The shared proton in the enol of 2-bromomalonaldehyde

In the enol of 2-bromomalonaldehyde (SMILES O=C/C(Br)=C\O), let x be the part of the nuclei's displacement that changes sign when the proton moves from one O to the other, and y the accompanying part that does not, in mass-weighted units of 0.417 and 0.667 √u Å. In cm⁻¹, on the whole plane,

H = −96.8 ∂²/∂x² − 37.9 ∂²/∂y² + V(x) + 3890(y − x²)², V = −2742x² + 1698x⁴.

The surface was fitted to MP2/def2-TZVP energies near the valley, for |x| ≤ 1 (rms error 80 cm⁻¹); the rounded numbers define H. With other modes frozen and an approximate barrier, its splittings can be far from the molecule's. Bound the lowest levels that are even and odd in x, E₀ and E₁, and δ = E₁ − E₀. All claims are about this model, not about experiment.

Bounds, including intermediate ones, derived ones and any figure marked "at least", are rounded outwards (lower ones down, upper ones up). Percentages and values of δ come from the printed numbers.

The valley y = x² has minima of −1107.0 at x = ±0.899. At each x, the motion in y is an oscillator with ground energy √(37.9·3890) ≥ 383.967. Replacing it by that number lowers H (Brattsev and Epstein's form of the Born–Oppenheimer bound). The remaining −96.8 d²/dx² + V has certified levels above −501.226 and −404.362, so E₀ and E₁ are at least −117.259 and −20.395.

The same oscillator state, f(x)exp(−a(y − x²)²/2) with a = √(3890/37.9), gives Born and Huang's upper bounds. Its dependence on x adds 2·96.8·ax² ≤ 1961.4x² to V, and the levels are at most 526.771 and 1045.501. Holding the Gaussian at y = 0.27 instead turns V into 283.581 − 4842.6x² + 5588x⁴, and gives 320.183 and 610.411.

For a convergent lower bound, set aside 0.2 of the spring as a fixed oscillator:

3890(y − x²)² = 778(y − 0.27)² + 3112S² − (778/0.8)(x² − 0.27)², S = y − 0.27 − (x² − 0.27)/0.8.

V plus the negative term is about −22822.58 + 5908.75x² + 725.5(x² − 5.6)². So H is two oscillators, with quanta 1512.6 and 343.43, plus squares. Bazley and Fox's S² ≥ SPS, with P the projector on products of N states in x, of one parity, and L in y, and the like for the other square, leaves a finite matrix. The upper ends are Ritz values in (N + 1) × (L + 1) states. Past 8 × 6, each row is the tightest on E₀ of three sizes tried.

N × L | E₀ | E₁ | δ | time
3 × 2 | [−12200, 223] | [−10651, 387] | [−10874, 12587] | 20 ms
4 × 3 | [−8808, 207] | [−7310, 356] | [−7517, 9164] | 20 ms
6 × 4 | [−2511, 201] | [−1052, 349] | [−1253, 2860] | 30 ms
8 × 6 | [198.0, 199.1] | [344.8, 346.1] | [145.7, 148.1] | 30 ms
8 × 11 | [198.842, 198.889] | [345.794, 345.855] | [146.90, 147.02] | 60 ms
11 × 15 | [198.88482, 198.88515] | [345.85044, 345.85088] | [146.96529, 146.96606] | 200 ms

This passes the adiabatic lower bound at 8 × 6. Relative to the zero-point energy 1310, that bound is off by 24%, Born and Huang's by 25% and the fixed Gaussian's by 9.3%. For this model of the enol of 2-bromomalonaldehyde, the best bounds above give 146.96529 ≤ δ ≤ 146.96606. Differences of one-sided bounds are not bounds: the valley alone gives δ ≈ 96.864 (too low), Born and Huang's state gives δ ≈ 518.73 (too high) and the fixed Gaussian gives δ ≈ 290.228 (too high). E₀ lies below the saddle's energy plus the zero-point energy in y, by at least 180.

Gaps and ratios use the printed bounds unless stated. Intermediate decimals and uncertified values are each rounded from full precision.